Ground-state bootstrap of a soft mode with two components

On the whole of ℝ², with ħ = 1, H = ½(p_x² + p_y²) + V and
  V = (x² + y²) − (x² + y²)² − x²y² + 0.5(x² + y²)³ − 0.5x.
Bound the ground energy E₀ on both sides.

Bounds, including derived ones, are rounded outwards (lower ones down, upper ones up). Widths, growth factors and percentages come from the printed numbers, and keep two significant digits.

Expanded, V = 0.5x⁶ + 1.5x⁴y² + 1.5x²y⁴ + 0.5y⁶ − x⁴ − 3x²y² − y⁴ + x² + y² − 0.5x. The ground state is invariant under y → −y. The partial derivatives of V are
  V_x = 3x⁵ + 6x³y² + 3xy⁴ − 4x³ − 6xy² + 2x − 0.5
  V_y = 3x⁴y + 6x²y³ + 3y⁵ − 6x²y − 4y³ + 2y
Stationarity, ⟨[H, O]⟩ = 0, gives
  O = xp_x: ⟨p_x²⟩ = 3⟨x⁶⟩ + 6⟨x⁴y²⟩ + 3⟨x²y⁴⟩ − 4⟨x⁴⟩ − 6⟨x²y²⟩ + 2⟨x²⟩ − 0.5⟨x⟩
  O = yp_y: ⟨p_y²⟩ = 3⟨x⁴y²⟩ + 6⟨x²y⁴⟩ + 3⟨y⁶⟩ − 6⟨x²y²⟩ − 4⟨y⁴⟩ + 2⟨y²⟩
  O = p_x: 3⟨x⁵⟩ + 6⟨x³y²⟩ + 3⟨xy⁴⟩ − 4⟨x³⟩ − 6⟨xy²⟩ + 2⟨x⟩ − 0.5 = 0
So E₀ = ⟨ε⟩, with ε = 2x⁶ + 6x⁴y² + 6x²y⁴ + 2y⁶ − 3x⁴ − 9x²y² − 3y⁴ + 2x² + 2y² − 0.75x.

Every state has ⟨O†O⟩ ≥ 0, and the ground state also has ⟨O†[H, O]⟩ ≥ 0, as O cannot lower its energy. For O = ∂_x + W, with a polynomial W, these are ⟨P⟩ ≥ 0 and ⟨N⟩ ≥ 0, where
  P = xV_x + W² − W_x, N = ½V_xx − 2WV_x + 0.5|∇W|², and likewise in the other variables.

From below:
  O = ∂_x − 0.4 + 0.9x + 0.1x² + 0.4x³ + 0.1xy²: P₁ = 3.16x⁶ + 6.08x⁴y² + 3.01x²y⁴ + 0.08x⁵ + 0.02x³y² − 3.27x⁴ − 5.82x²y² − 0.14x³ − 0.08xy² + 1.53x² − 0.1y² − 1.42x − 0.74
  O = ∂_y + y + 0.3y³: P₂ = 3x⁴y² + 6x²y⁴ + 3.09y⁶ − 6x²y² − 3.4y⁴ + 2.1y² − 1
  ε − 0.5P₁ − 0.5P₂ = 0.42x⁶ + 1.46x⁴y² + 1.495x²y⁴ + 0.455y⁶ − 0.04x⁵ − 0.01x³y² − 1.365x⁴ − 3.09x²y² − 1.3y⁴ + 0.07x³ + 0.04xy² + 1.235x² + y² − 0.04x + 0.87
This equals 0.86 + Σ vᵀGv, where the positive pivots of G's Gaussian elimination show that it is a sum of squares:
  v = (xy², x³, x², x, 1), G = [0.795, 0.49, −0.005, −0.935, 0.02; 0.49, 0.42, −0.02, −0.69, 0.0094; −0.005, −0.02, 0.015, 0.0256, −0.0001; −0.935, −0.69, 0.0256, 1.2352, −0.02; 0.02, 0.0094, −0.0001, −0.02, 0.01], pivots ≈ 0.80, 0.12, 0.013, 0.025, 0.0094
  v = (y³, x²y, y), G = [0.455, 0.35, −0.65; 0.35, 0.48, −0.61; −0.65, −0.61, 1], pivots ≈ 0.46, 0.21, 0.014
Hence E₀ ≥ 0.86.

Give weight 1 to x and y and weight 3 to each momentum. Both conditions, for all O up to a total weight, and stationarity, for products of two such O, form a semidefinite program in the moments. Its least and greatest ⟨H⟩ bound E₀, and its duals are checked exactly. The width between the bounds is relative to the zero-point energy, E₀ − min V ≈ 1.28.

constraints | free moments | lower | upper | width | seconds
⟨V⟩ with position moments only | 15 | −0.1467 | none | — | 0.02
weight 3, without ⟨O†[H, O]⟩ ≥ 0 | 14 | 0.92 | none | — | 0.03
weight 3 (12 operators) | 19 | 0.92 | 1.98 | 0.83 | 0.05
weight 4 (21 operators) | 34 | 1.059 | 1.30 | 0.19 | 0.1
weight 5 (33 operators) | 52 | 1.1334 | 1.158 | 0.019 | 0.3
weight 6 (51 operators) | 70 | 1.13647 | 1.1382 | 0.0014 | 1
weight 7 (75 operators) | 97 | 1.1368089 | 1.1368148 | 4.6×10⁻⁶ | 3
weight 8 (105 operators) | 130 | 1.13681025 | 1.13681034 | 7.0×10⁻⁸ | 11

Trial states give E₀ ≤ 1.149 (Hartree product) and E₀ ≤ 1.13681029 (44 oscillator states a variable). The bootstrap's upper bound passes the first at weight 6.

With constraints left out at weight 6, each bound's distance from the opposite end of the best interval, [1.13681025, 1.13681029], grows by the factor in brackets:

restriction | lower | upper
no O above weight 3 mixes variables | 1.117 (×58) | 1.235 (×71)
⟨O†O⟩ only without momenta | 0.94 (×580) | 1.31 (×120)
⟨O†[H, O]⟩ ≥ 0 only to weight 5, stationarity kept | 1.1355 (×3.9) | 1.1417 (×3.5)
⟨O†O⟩ only to weight 5 | 1.1355 (×3.9) | 1.1439 (×5.1)
no O of weight 6 acts on x | 1.1349 (×5.6) | 1.150 (×9.5)

The same constraints bound other means. The further columns are uncertified.

mean of | certified at weight 6 | a loose optimum at weight 3, without ⟨O†[H, O]⟩ ≥ 0 | Hartree product state
x | [0.2226, 0.2241] | 0.25 | 0.22
x² | [0.37052, 0.37150] | 0.40 | 0.36
y² | [0.33381, 0.33466] | 0.37 | 0.33
x²y² | [0.11339, 0.11403] | 0.16 | 0.12
x⁴ | [0.3459, 0.3471] | 0.46 | 0.33
p_x² | [0.8362, 0.8378] | 0.75 | 0.84

O = y − 0.03xy − 0.05x²y − 0.09y³ has zero mean, ⟨O[H, O]⟩ ≤ 0.3992 and ⟨O²⟩ ≥ 0.2706, so E₁ − E₀ ≤ 1.476 (diagonalization gives 1.472). The variance of y is at least 0.333, so the dipole sum rule makes its polarizability at least 4 × 0.333² ≥ 0.443. A Gaussian with variances 0.28 and 0.29, centred at (0.18, 0), gives E₀ ≤ 1.2268, above the best upper bound by 7.0% of the zero-point energy.